Is there a gap in a chain of 4 species with biased exchange?

Each site of an infinite chain has the states |0⟩, |1⟩, |2⟩, |3⟩, and H = Σhᵢ, where hᵢ acts on 2 consecutive sites as P₁ + P₂ + P₃ + P₄ + 2P₅ + 3P₆, with orthogonal projectors on
P₁: |01⟩ − 2|10⟩
P₂: 2|02⟩ − 3|20⟩
P₃: |03⟩ − 2|30⟩
P₄: |12⟩ − 3|21⟩
P₅: |13⟩ − 3|31⟩
P₆: |23⟩ − 2|32⟩
Bound Δ, the infimum of the positive spectrum over all finite defects and domain walls between zero-energy states.

All bounds are rounded outwards (lower ones down, upper ones up). The factor after “at least” comes from the printed bounds, and is rounded down.

The moves conserve the counts N(1), N(2) and N(3). Up to period 3, the repeating patterns on which no term acts are 0, 1, 2 and 3.

Upper bounds. H maps a finite defect in such patterns only to other shapes and positions of it, and any positive level among these is at least Δ (z is the Bloch phase per step, tried at ±1). A search of hundreds of defects for low levels gave these examples:
- …111 2 111… only hops, in steps of 1. On it 10H = 10 − 3z − 3z⁻¹. At z = 1 this is 2/5.
- …000 1 000… only hops, in steps of 1. On it 5H = 5 − 2z − 2z⁻¹. At z = 1 this is 1/5.
- …000 2 000… only hops, in steps of 1. On it 13H = 13 − 6z − 6z⁻¹. At z = 1 this is 1/13.

On 3 sites, h₁+h₂ splits the strings on which it acts into connected classes. Those with the lowest nonzero levels are:
001 010 100 (and 3 more with this spectrum): [[1,−2,0], [−2,5,−2], [0,−2,4]]/5, eigenvalues 0, 3/5, 7/5
002 020 200 (and 1 more with this spectrum): [[4,−6,0], [−6,13,−6], [0,−6,9]]/13, eigenvalues 0, 7/13, 19/13
012 021 102 120 201 210: [[39,−39,−52,0,0,0], [−39,157,0,0,−60,0], [−52,0,144,−60,0,0], [0,0,−60,103,0,−39], [0,−60,0,0,116,−52], [0,0,0,−39,−52,221]]/130, characteristic polynomial x(x − 2)(650x² − 1300x + 497)², eigenvalues 0, 0.515 (×2), 1.49 (×2), 2
013 031 103 130 301 310: [[2,−3,−2,0,0,0], [−3,10,0,0,−2,0], [−2,0,5,−2,0,0], [0,0,−2,5,0,−3], [0,−2,0,0,5,−2], [0,0,0,−3,−2,13]]/5, characteristic polynomial x(5x − 3)(5x − 7)(25x³ − 150x² + 271x − 134), eigenvalues 0, 3/5, 0.805, 7/5, 2.30, …
023 032 203 230 302 320: [[59,−78,−30,0,0,0], [−78,169,0,0,−26,0], [−30,0,58,−26,0,0], [0,0,−26,91,0,−78], [0,−26,0,0,72,−30], [0,0,0,−78,−30,201]]/65, eigenvalues 0, 0.602, 0.909, 1.41, 3.29, …
112 121 211 (and 1 more with this spectrum): [[1,−3,0], [−3,10,−3], [0,−3,9]]/10, eigenvalues 0, 7/10, 13/10

Lower bounds. Let εₘ be the least nonzero level of m consecutive terms with open ends. Terms more than 1 apart commute, so their products are ≥ 0, and ‖h‖ ≤ 3. Squaring the block and adding its translates, as Knabe did, then gives Δ ≥ (mεₘ − 3)/(m − 1), which no length below makes positive. A semidefinite program also finds a γ for which H² − γH splits into positive m-term pieces and positive distant products, so Δ ≥ γ.
m | largest matrix | εₘ ≥ | in the class of | unknowns in the program | γ | seconds
2 | 6 | 0.5148 | 012 | 6 | 0.0769230 | 0.05
3 | 24 | 0.3271 | 0012 | – | not run | 0.02
4 | 60 | 0.2382 | 00012 | – | not run | 0.06
5 | 180 | 0.1896 | 000012 | – | not run | 0.3

A short certificate, checked exactly, is M = {h₁,h₂} + ΣᵢΣ_P aᵢ(P) g(P) Pᵢ ≥ 0, where h = Σg(P) P:
projector | g | a₁, a₂ | g − Σa
P₁ | 1 | 2/3, 10/39 | 1/13
P₂ | 1 | 6/13, 6/13 | 1/13
P₃ | 1 | 1/2, 11/26 | 1/13
P₄ | 1 | 1/3, 23/39 | 1/13
P₅ | 2 | 1/2, 37/26 | 1/13
P₆ | 3 | 3/2, 37/26 | 1/13
The anticommutators have total weight 1 at distance 1, as in H², and farther terms commute and have products ≥ 0. So the translates of M add up to at most H² − (1/13)H, and Δ ≥ 1/13. On the tightest classes of connected states on which a term acts, M is
001 010 100 (and 1 more with this spectrum): [[50,−178,156], [−178,642,−572], [156,−572,520]]/975, characteristic polynomial x(24375x² − 30300x + 224), eigenvalues 0, 0.00744, 1.24
002 020 200 (and 1 more with this spectrum): [[24,−60,36], [−60,150,−90], [36,−90,54]]/169, eigenvalues 0 (×2), 228/169
003 030 300 (and 1 more with this spectrum): [[55,−162,104], [−162,493,−338], [104,−338,260]]/650, characteristic polynomial x(32500x² − 40400x + 1407), eigenvalues 0, 0.0359, 1.21
012 021 102 120 201 210: eigenvalues 0, 0.00436, 0.0248, 1.45, 1.53, …
013 031 103 130 301 310: [[971,−2133,−832,312,468,0], [−2133,6594,468,0,−1950,312], [−832,468,1829,−1110,0,468], [312,0,−1110,1479,468,−2457], [468,−1950,0,468,1504,−2228], [0,312,468,−2457,−2228,7771]]/1950, eigenvalues 0, 0.0649, 0.135, 1.31, 3.81, …
023 032 203 230 302 320: eigenvalues 0, 0.0294, 0.123, 1.20, 6.03, …
112 121 211 (and 1 more with this spectrum): [[230,−807,351], [−807,2902,−1443], [351,−1443,1170]]/3900, eigenvalues 0, 0.0963, 1.01
123 132 213 231 312 321: [[1964,−4032,−663,351,1404,0], [−4032,8727,702,0,−3510,351], [−663,702,1842,−3420,0,1404], [351,0,−3420,10962,702,−9828], [1404,−3510,0,702,2572,−2802], [0,351,1404,−9828,−2802,16479]]/1950, eigenvalues 0, 0.138, 0.257, 2.57, 6.16, …

The certificate meets the last defect's level, so Δ = 1/13 exactly. The level ε₅ exceeds Δ by a factor of at least 2.4.